Ground-state bootstrap of a Fermi–Pasta–Ulam–Tsingou chain with fixed ends

On the whole of ℝ⁴, with ħ = 1, H = 0.5p_x² + 0.125p_y² + 0.5p_z² + 0.5p_w² + V and
  V = 0.5[x² + (y − x)² + (z − y)² + (w − z)² + w²] + 0.1[x⁴ + (y − x)⁴ + (z − y)⁴ + (w − z)⁴ + w⁴].
Bound the ground energy E₀ on both sides.

Bounds, including derived ones, are rounded outwards (lower ones down, upper ones up). Widths, growth factors and percentages come from the printed numbers, and keep two significant digits.

Expanded, V = 0.2x⁴ − 0.4x³y + 0.6x²y² − 0.4xy³ + 0.2y⁴ − 0.4y³z + 0.6y²z² − 0.4yz³ + 0.2z⁴ − 0.4z³w + 0.6z²w² − 0.4zw³ + 0.2w⁴ + x² − xy + y² − yz + z² − zw + w². The ground state is invariant under (x, y, z, w) → (−x, −y, −z, −w). The partial derivatives of V are
  V_x = 0.8x³ − 1.2x²y + 1.2xy² − 0.4y³ + 2x − y
  V_y = −0.4x³ + 1.2x²y − 1.2xy² + 0.8y³ − 1.2y²z + 1.2yz² − 0.4z³ − x + 2y − z
  V_z = −0.4y³ + 1.2y²z − 1.2yz² + 0.8z³ − 1.2z²w + 1.2zw² − 0.4w³ − y + 2z − w
  V_w = −0.4z³ + 1.2z²w − 1.2zw² + 0.8w³ − z + 2w
Stationarity, ⟨[H, O]⟩ = 0, gives
  O = xp_x: ⟨p_x²⟩ = 0.8⟨x⁴⟩ − 1.2⟨x³y⟩ + 1.2⟨x²y²⟩ − 0.4⟨xy³⟩ + 2⟨x²⟩ − ⟨xy⟩
  O = yp_y: ⟨p_y²⟩ = −1.6⟨x³y⟩ + 4.8⟨x²y²⟩ − 4.8⟨xy³⟩ + 3.2⟨y⁴⟩ − 4.8⟨y³z⟩ + 4.8⟨y²z²⟩ − 1.6⟨yz³⟩ − 4⟨xy⟩ + 8⟨y²⟩ − 4⟨yz⟩
  O = zp_z: ⟨p_z²⟩ = −0.4⟨y³z⟩ + 1.2⟨y²z²⟩ − 1.2⟨yz³⟩ + 0.8⟨z⁴⟩ − 1.2⟨z³w⟩ + 1.2⟨z²w²⟩ − 0.4⟨zw³⟩ − ⟨yz⟩ + 2⟨z²⟩ − ⟨zw⟩
  O = wp_w: ⟨p_w²⟩ = −0.4⟨z³w⟩ + 1.2⟨z²w²⟩ − 1.2⟨zw³⟩ + 0.8⟨w⁴⟩ − ⟨zw⟩ + 2⟨w²⟩
  O = 0.25xp_y − yp_x: −0.1⟨x⁴⟩ − 0.5⟨x³y⟩ + 0.9⟨x²y²⟩ − ⟨xy³⟩ − 0.3⟨xy²z⟩ + 0.3⟨xyz²⟩ − 0.1⟨xz³⟩ + 0.4⟨y⁴⟩ − 0.25⟨x²⟩ − 1.5⟨xy⟩ − 0.25⟨xz⟩ + ⟨y²⟩ = 0
  O = xp_z − zp_x: −0.8⟨x³z⟩ + 1.2⟨x²yz⟩ − 0.4⟨xy³⟩ − 1.2⟨xyz²⟩ + 0.8⟨xz³⟩ − 1.2⟨xz²w⟩ + 1.2⟨xzw²⟩ − 0.4⟨xw³⟩ + 0.4⟨y³z⟩ − ⟨xy⟩ − ⟨xw⟩ + ⟨yz⟩ = 0
So E₀ = ⟨ε⟩, with ε = 0.6x⁴ − 1.2x³y + 1.8x²y² − 1.2xy³ + 0.6y⁴ − 1.2y³z + 1.8y²z² − 1.2yz³ + 0.6z⁴ − 1.2z³w + 1.8z²w² − 1.2zw³ + 0.6w⁴ + 2x² − 2xy + 2y² − 2yz + 2z² − 2zw + 2w².

Every state has ⟨O†O⟩ ≥ 0, and the ground state also has ⟨O†[H, O]⟩ ≥ 0, as O cannot lower its energy. For O = ∂_x + W, with a polynomial W, these are ⟨P⟩ ≥ 0 and ⟨N⟩ ≥ 0, where
  P = xV_x + W² − W_x, N = ½V_xx − 2WV_x + 0.5W_x² + 0.125W_y² + 0.5W_z² + 0.5W_w², and likewise in the other variables, with their own ⟨p²⟩ from above as the first term of P.

From below:
  O = ∂_x + 1.5x − 0.56y − 0.03z − 0.01w: P₁ = 0.8x⁴ − 1.2x³y + 1.2x²y² − 0.4xy³ + 4.25x² − 2.68xy − 0.09xz − 0.03xw + 0.3136y² + 0.0336yz + 0.0112yw + 0.0009z² + 0.0006zw + 0.0001w² − 1.5
  O = ∂_y − 0.56x + 2.6y − 0.6z − 0.12w: P₂ = −1.6x³y + 4.8x²y² − 4.8xy³ + 3.2y⁴ − 4.8y³z + 4.8y²z² − 1.6yz³ + 0.3136x² − 6.912xy + 0.672xz + 0.1344xw + 14.76y² − 7.12yz − 0.624yw + 0.36z² + 0.144zw + 0.0144w² − 2.6
  O = ∂_z − 0.03x − 0.6y + 1.5z − 0.42w: P₃ = −0.4y³z + 1.2y²z² − 1.2yz³ + 0.8z⁴ − 1.2z³w + 1.2z²w² − 0.4zw³ + 0.0009x² + 0.036xy − 0.09xz + 0.0252xw + 0.36y² − 2.8yz + 0.504yw + 4.25z² − 2.26zw + 0.1764w² − 1.5
  O = ∂_w − 0.01x − 0.12y − 0.42z + 1.5w: P₄ = −0.4z³w + 1.2z²w² − 1.2zw³ + 0.8w⁴ + 0.0001x² + 0.0024xy + 0.0084xz − 0.03xw + 0.0144y² + 0.1008yz − 0.36yw + 0.1764z² − 2.26zw + 4.25w² − 1.5
  ε − 0.5P₁ − 0.125P₂ − 0.5P₃ − 0.5P₄ = 0.2x⁴ − 0.4x³y + 0.6x²y² − 0.4xy³ + 0.2y⁴ − 0.4y³z + 0.6y²z² − 0.4yz³ + 0.2z⁴ − 0.4z³w + 0.6z²w² − 0.4zw³ + 0.2w⁴ − 0.1647x² + 0.1848xy + 0.0018xz + 0.0006xw − 0.189y² + 0.2228yz + 0.0004yw − 0.25865z² + 0.2417zw − 0.21505w² + 2.575
This is 2.4 plus a sum of squares, whose exact Gram matrix has size 11.
Hence E₀ ≥ 2.4.

Give weight 1 to x, y, z and w and weight 2 to each momentum. Both conditions, for all O up to a total weight, and stationarity, for products of two such O, form a semidefinite program in the moments. Its least and greatest ⟨H⟩ bound E₀, and its duals are checked exactly. The width between the bounds is relative to the zero-point energy, E₀ − min V ≈ 2.61.

constraints | free moments | lower | upper | width | seconds
⟨V⟩ with position moments only | 45 | 0 | none | — | 0.04
weight 2, without ⟨O†[H, O]⟩ ≥ 0 | 39 | 2.44 | none | — | 0.05
weight 2 (19 operators) | 39 | 2.44 | 2.84 | 0.15 | 0.08
weight 3 (55 operators) | 143 | 2.61118 | 2.6175 | 0.0024 | 2

Trial states give E₀ ≤ 2.786 (Hartree product) and E₀ ≤ 2.61147 (15 oscillator states a variable). The bootstrap's upper bound passes the first at weight 3.

With constraints left out at weight 3, each bound's distance from the opposite end of the best interval, [2.61118, 2.61147], grows by the factor in brackets:

restriction | lower | upper
no O above weight 2 mixes variables | 2.553 (×200) | 2.682 (×11)
no O above weight 2 mixes three variables | 2.61113 (×1.2) | 2.6175 (×1.0)
⟨O†[H, O]⟩ ≥ 0 only to weight 2, stationarity kept | 2.44 (×590) | 2.84 (×36)
⟨O†O⟩ only to weight 2 | 2.44 (×590) | 2.84 (×36)
no O of weight 3 acts on x | 2.561 (×170) | 2.685 (×12)

The same constraints bound other means. The further columns are uncertified.

mean of | certified at weight 3 | a loose optimum at weight 2, without ⟨O†[H, O]⟩ ≥ 0 | Hartree product state
x² | [0.3330, 0.3354] | 0.3696 | 0.30
y² | [0.2161, 0.2183] | 0.25 | 0.14
z² | [0.3812, 0.3847] | 0.43 | 0.28
w² | [0.3409, 0.3434] | 0.38 | 0.29
xy | [0.0826, 0.0845] | 0.094 | 0 within 10⁻⁴
zw | [0.1194, 0.1219] | 0.13 | 0 within 10⁻⁴
yw | [0.0476, 0.0493] | 0.054 | 0 within 10⁻⁴
x⁴ | [0.324, 0.336] | 0.1378 | 0.25
p_x² | [0.8281, 0.8311] | 0.75 | 0.85

The loose optimum has ⟨x⁴⟩/⟨x²⟩² = 1.01, while the true ratio is in [2.88, 3.04]. A Gaussian with variances 0.29, 0.14, 0.28 and 0.29 gives E₀ ≤ 2.789, above the best upper bound by 6.8% of the zero-point energy. The harmonic approximation min V + ½Σω, with min V ≈ 0 and ω ≈ 0.41, 1.06, 1.47, 1.75, gives 2.345, which is provably too low.